A band-filling lower bound for the Hubbard model on the strained honeycomb lattice at n = 5/8

Spin-½ electrons move on an infinite two-dimensional lattice with sites A and B in each cell. Each cell's bonds, with the far end's cell offset in brackets, are of two types:
  α (zigzag chains): B–A(1,0), B–A(0,1), with t = 1
  β (between chains): A–B, with t = 1.5
Each site has three bonds.

  H = −Σ_bonds t T_ij + Σ_sites U d_i,

with T_ij = Σ_σ (c†_iσ c_jσ + h.c.), n_i = n_i↑ + n_i↓ and d_i = n_i↑ n_i↓. Here U = 4. There are n = 5/8 electrons per site, or 5/4 per cell, and e is the ground-state energy per site. How well does Pauli's principle for the Hubbard operators bound e?

Bounds are rounded outwards (lower ones down, upper ones up). Gaps and percentages come from the printed numbers.

All sites are equivalent, so a ground state averaged over lattice symmetries and spin rotations has ⟨n_iσ⟩ = 5/16. Split c_σ into ξ_σ = c_σ(1 − n_−σ) and η_σ = c_σ n_−σ. Their mean anticommutators are 11/16 and 5/16, with no cross term. On a site Σ_σ η†η = 2d and ξ†η = 0, so for any μ and λ, H − μN is a quadratic form in (ξ, η). Each level ε of the hopping matrix gives it the block [[ε − μ, ε − λ], [ε − λ, ε − μ + 2]]. Since 0 ≤ A†A ≤ {A, A†} for any sum A of these operators, the matching block of occupations lies between 0 and diag(11/16, 5/16). Its least energy f is the sum of the negative eigenvalues of that diagonal matrix times the form's block. They solve E² − τE + D = 0, with τ the product's trace and D its determinant. With both spins,
  e ≥ 0.625μ + 2 avg f(ε),
where avg is the mean over the levels.

At wave vector k the levels solve ε² − 4.25 − 3 cos k₁ − 3 cos k₂ − 2 cos(k₁ − k₂) = 0. Let w sum the products of t over the walks of j steps from A to each site. By j:
    1: 1.5 on B; 1 on B(−1,0), B(0,−1). Σw² = 4.25.
    2: 4.25 on A; 1.5 on A(−1,0), A(0,−1), A(0,1), A(1,0); 1 on A(−1,1), A(1,−1). Σw² = 29.0625.
    3: 9.375 on B; 7.5 on B(−1,0), B(0,−1); 3 on B(−1,−1), B(−1,1), B(1,−1); 2.25 on B(0,1), B(1,0); 1.5 on B(−2,0), B(0,−2); 1 on B(−2,1), B(1,−2). Σw² ≈ 244.02.
    4: 29.0625 on A; 15.75 on A(−1,0), A(0,−1), A(0,1), A(1,0); 13 on A(−1,1), A(1,−1); 4.5 on A(−1,−1), A(1,1); 3 on A(−2,1), A(−1,2), A(1,−2), A(2,−1); 2.25 on A(−2,0), A(0,−2), A(0,2), A(2,0); 1 on A(−2,2), A(2,−2). Σw² ≈ 2273.6.
The moment M_j = avg ε^j is (−1)^j w at the start, and M_2j = Σw². So M_2 = 4.25, M_4 = 29.0625, M_6 ≈ 244.02 and M_8 ≈ 2273.6, and odd ones vanish. Numbers marked ≈ are rounded from exact fractions, which the later steps use.

A site's |t| add up to 3.5, so x = ε/3.5 lies in [−1, 1], and any polynomial p(x) ≤ f there gives a bound. It suffices that p ≤ 0, p ≤ τ and p² − τp + D ≥ 0, which exact root isolation confirms. The mean of x^j is M_j/3.5^j, shown rounded where it is long.
  μ = −0.4, λ = −1.2: τ = ε + 1.025, D = (11/128)ε − 0.103125, p = −1.34x² + 1.092x − 0.223, and −0.25 + 2(−0.223 − 1.34 × 17/49) gives e ≥ −1.6258.
  μ = −1.2, λ = −2: τ = ε + 1.825, D = (11/128)ε − 0.034375, p = −0.383x⁴ + 0.882x³ − 0.689x² + 0.207x − 0.022, and −0.75 + 2(−0.022 − 0.689 × 17/49 − 0.383 × 0.19367) gives e ≥ −1.4205.
  μ = −1.1, λ = −1.9: τ = ε + 1.725, D = (11/128)ε − 11/256, p = 0.646x⁶ − 0.574x⁵ − 0.96x⁴ + 1.394x³ − 0.634x² + 0.156x − 0.029, and −0.6875 + 2(−0.029 − 0.634 × 17/49 − 0.96 × 0.19367 + 0.646 × 0.13274) gives e ≥ −1.3858.
For the last, with each entry rounded from its exact value:
ε | τ | D | roots | f | p
−3.5 | −1.775 | −0.344 | −1.951, 0.176 | −1.951 | −1.953
−2.625 | −0.900 | −0.269 | −1.136, 0.236 | −1.136 | −1.143
−1.75 | −0.025 | −0.193 | −0.452, 0.427 | −0.452 | −0.472
−0.875 | 0.850 | −0.118 | −0.122, 0.972 | −0.122 | −0.132
0 | 1.725 | −0.043 | −0.025, 1.750 | −0.025 | −0.029
0.875 | 2.600 | 0.032 | 0.012, 2.588 | 0 | −0.012
1.75 | 3.475 | 0.107 | 0.031, 3.444 | 0 | −0.003
2.625 | 4.350 | 0.183 | 0.042, 4.308 | 0 | −0.006
3.5 | 5.225 | 0.258 | 0.050, 5.175 | 0 | −0.001

Upper bounds come from trial states. Uncorrelated sites, filled at random so as to minimize just the on-site terms, have energy 0. A Hartree–Fock state in a doubled cell (local spins up to 0.12, hardly any net spin) gives e ≤ −1.1224. Separate strips holding 11/12 of the bonds, in matrix-product states of bond dimension 120, give e ≤ −1.1416. A gap is the distance from a lower bound to −1.1416, relative to the energy 1.1416 gained over the uncorrelated sites.

Higher degrees use longer walks:
highest degree allowed | μ | λ | lower bound | gap | seconds
2 | −0.4 | −1.2 | −1.6258 | 42% | 0.1
4 | −1.2 | −2 | −1.4205 | 24% | 0.1
6 | −1.1 | −1.9 | −1.3858 | 21% | 0.1
8 | −1.1 | −1.78 | −1.3657 | 20% | 0.1
12 | −1.12 | −1.79 | −1.3618 | 19% | 0.2
16 | −1.12 | −1.78 | −1.3613 | 19% | 0.3
24 | −1.11 | −1.79 | −1.3605 | 19% | 0.5

Bounding the two parts of H separately gives −1.5095 for the free band (at degree 24) and 0 for the on-site term, a gap of 32%. The table's last row closes 41% of that. With λ = μ, so that no multiple of ξ†η = 0 is added to H − μ Σ c†c, degree 24 gives −1.4366 in place of −1.3605.

Anderson's bound instead spreads one cell of H − μN over equivalent terms of an operator h on the sites B00 A01 B01 A10 B10 A11, numbered from 1, and takes its lowest level over all particle numbers. Sites are named by position, so B10 is site B of cell (1,0). The best weights, at μ = −0.9, round to
  h = −2(T_12 + T_14 + T_36 + T_56)/4 − 1.5(T_23 + T_45)/2 + 2.07(d_1 + d_6)/2 + 5.93(d_2 + d_3 + d_4 + d_5)/4 + 0.45(n_1 + n_6)/2 + 1.35(n_2 + n_3 + n_4 + n_5)/4.
With 0, 1, 2, … electrons the lowest levels are about 0.00, −0.87, −1.60, −1.806, −1.803, −1.65, −1.25, 0.09, 1.65, 3.70, 5.98, 8.72, 11.60. The proved minimum gives e ≥ [−1.8059 − 0.9 × 1.25]/2 ≥ −1.4655. A separate certificate, not shown, has less rounded coefficients, and its own minimum over all particle numbers gives −1.4645.
Below, U varies, and new upper bounds are from mean-field states.
U | separate parts | degree 24 | cluster | upper bound
1 | −1.5095 | −1.4380 | −1.6297 | −1.4017
2 | −1.5095 | −1.3997 | −1.5656 | −1.3044
4 | −1.5095 | −1.3605 | −1.4645 | −1.1416
8 | −1.5095 | −1.3270 | −1.3339 | −0.8920
16 | −1.5095 | −1.3026 | −1.2135 | −0.8383
The cluster beats the degree-24 bound at U = 16.

Result: −1.3605 ≤ e ≤ −1.1416, a gap of 19%. The lower bound comes from band filling at degree 24, by a separate certificate that is not shown. The best mean-field energy found, −1.1224, is too high by 0.0192 to 0.2381.